The ground-state spin of Mn₇ as a 7-site fragment of the triangular lattice

Sites 1, 2, 4, 5, 6 are Mn³⁺ (s = 2); sites 3, 7 are Mn²⁺ (s = 5/2). H = Σ J Sᵢ·Sⱼ over 10 bonds (model values, cm⁻¹):
J = 12 on 1–2, 2–4, 2–5, 4–5, 5–6
J = −4 on 1–3, 2–3, 3–5, 3–6, 4–7
Without diagonalizing, which total spin from 0 to 15 has the least energy E(S)? M is the total Sᶻ.

Bounds are rounded outwards (lower ones down, upper ones up). Differences and the percentage come from the printed bounds.

Lieb–Mattis fails on the loop 1–2–3–1, with its 1 antiferromagnetic bond. A best collinear state turns 2, 5 down and frustrates 2–3, 2–5, 3–5, for an energy −340 + 2×88 = −164 and |M| = 7. Others tie with it at |M| = 2.

S(A) sums the spins on the sites A, and a ⊗ b → c gives the sizes of two spins and of their sum. In a coupled state Sᵢ acts as gᵢS(A) (projection theorem), with g = 1 at first. Joining A to B adds the energy K times the product S(A)·S(B), where K = Σ J gᵢgⱼ over the bonds between them:
  Align S(1,5) to 4: g = 1/2.
  Align S(2,6) to 4: g = 1/2.
  Align S(4,7) to 9/2: g = 4/9 for s = 2 and 5/9 for s = 5/2, inner bonds −4×5 = −20.
  S(1,5) with S(2,6), 4 ⊗ 4 → 2: product (6 − 20 − 20)/2 = −17, K = 3×12×(1/2)×(1/2) = 9, energy −153; g scales by 1/2 and 1/2.
  S₃ with S(4,7), 5/2 ⊗ 9/2 → 2: product (6 − 8.75 − 24.75)/2 = −13.75, K = 0, energy 0; g scales by (8.75 − 13.75)/6 = −5/6 and 11/6.
  S(1,2,5,6) with S(3,4,7), 2 ⊗ 2 → 0: product (0 − 6 − 6)/2 = −6, K = −4×4×(−5/6)×(1/4) + 2×12×(1/4)×(22/27) = 74/9, energy −148/3.
So min E ≤ −20 − 153 − 148/3 = −667/3, with S = 0. A matrix-product state certifies E(8) ≤ −236.45. Any sector with a lower bound above that is out.

Split H − 72M into solvable pieces, whose minima add up to a lower bound. M′ is a piece's own M:
  12 S₁·S₂ − 36M′ is least at 2 ⊗ 2 → 2: 12×(−3) − 36×2 = −108; likewise S₅·S₆
  −4 S₁·S₃ is least at 2 ⊗ 5/2 → 9/2: 4×(−5) = −20; likewise S₃·S₆
  −4 S₂·S₃ is least at 2 ⊗ 5/2 → 9/2: 4×(−5) = −20; likewise S₃·S₅
  −4 S₄·S₇ − 36M′ is least at 2 ⊗ 5/2 → 9/2: 4×(−5) − 36×(9/2) = −182
  6 S(2,4,5)² − 36M′ is least at spin 2: 6×6 − 36×2 = −36
The pieces' fields total 36 on 1, 6, 7; 2×36 = 72 on 2, 4, 5; 0 on 3. The field missing on single spins costs at most 2×36×2 + 72×(5/2) + 36×(5/2) = 414. Subtract the squares' s(s+1) terms, 108. The sum is −2×108 − 2×20 − 2×20 − 182 − 36 − 414 − 108 = −1036, so at M = S, E(S) ≥ −1036 + 72S. That reaches −236.45 at S ≈ 11.10, and excludes S ≥ 12.

A moment bound minimizes ⟨H⟩ requiring only ⟨O†O⟩ ≥ 0 for spin polynomials O of a given degree (at degree 3, scalars and vectors on connected sites), and that S² acts as S(S+1) in the moments used. Optimality adds two facts about a sector's lowest state: ⟨[H, Sᵢ·Sⱼ×Sₖ]⟩ = 0, and ⟨[O, [H, O]]⟩ ≥ 0 for O = Σ c Sᵢ·Sⱼ. Certified bounds on E(S) (costs are for S = 6), with a dash where one wasn't run:
S | multiplets | degree 1 (13 moments, <0.1 s) ≥ | degree 2 (140, <0.1 s) ≥ | + optimality (140, 0.2 s) ≥ | + degree 3 (541, 0.8 s) ≥ | trial ≤
0 | 311 | −290.86 | −237.34 | −236.84 | – | −222.33
1 | 885 | −291.69 | −239.36 | −238.53 | – | −234.69
2 | 1325 | −291.93 | −240.74 | −239.69 | −236.31 | −234.22
3 | 1575 | −292.23 | −242.21 | −241.01 | −237.02 | −233.95
4 | 1624 | −292.50 | −243.55 | −242.22 | −237.77 | −235.06
5 | 1501 | −292.65 | −244.40 | −242.93 | −238.43 | −235.93
6 | 1260 | −292.55 | −244.51 | −243.07 | −238.83 | −236.24
7 | 965 | −292.04 | −243.58 | −242.32 | −238.76 | −235.70
8 | 675 | −290.89 | −239.39 | −238.70 | −236.66 | −236.45
9 | 430 | −288.80 | −225.61 | – | – | –
10 | 247 | −282.21 | −198.97 | – | – | –
11 | 126 | −262.19 | −158.48 | – | – | –
The spins not listed are already excluded.

Degree 1 removes none; degree 2 removes S = 9, 10 and 11; optimality removes none; degree 3 removes S = 2. E(8) is enclosed to 0.21 cm⁻¹ (0.089% of 236.45). The bounds don't decide among S = 0, 1 and 3 to 8. The trial energy for S = 6 is 0.21 cm⁻¹ above that for 8, and E(6) is enclosed to 2.59.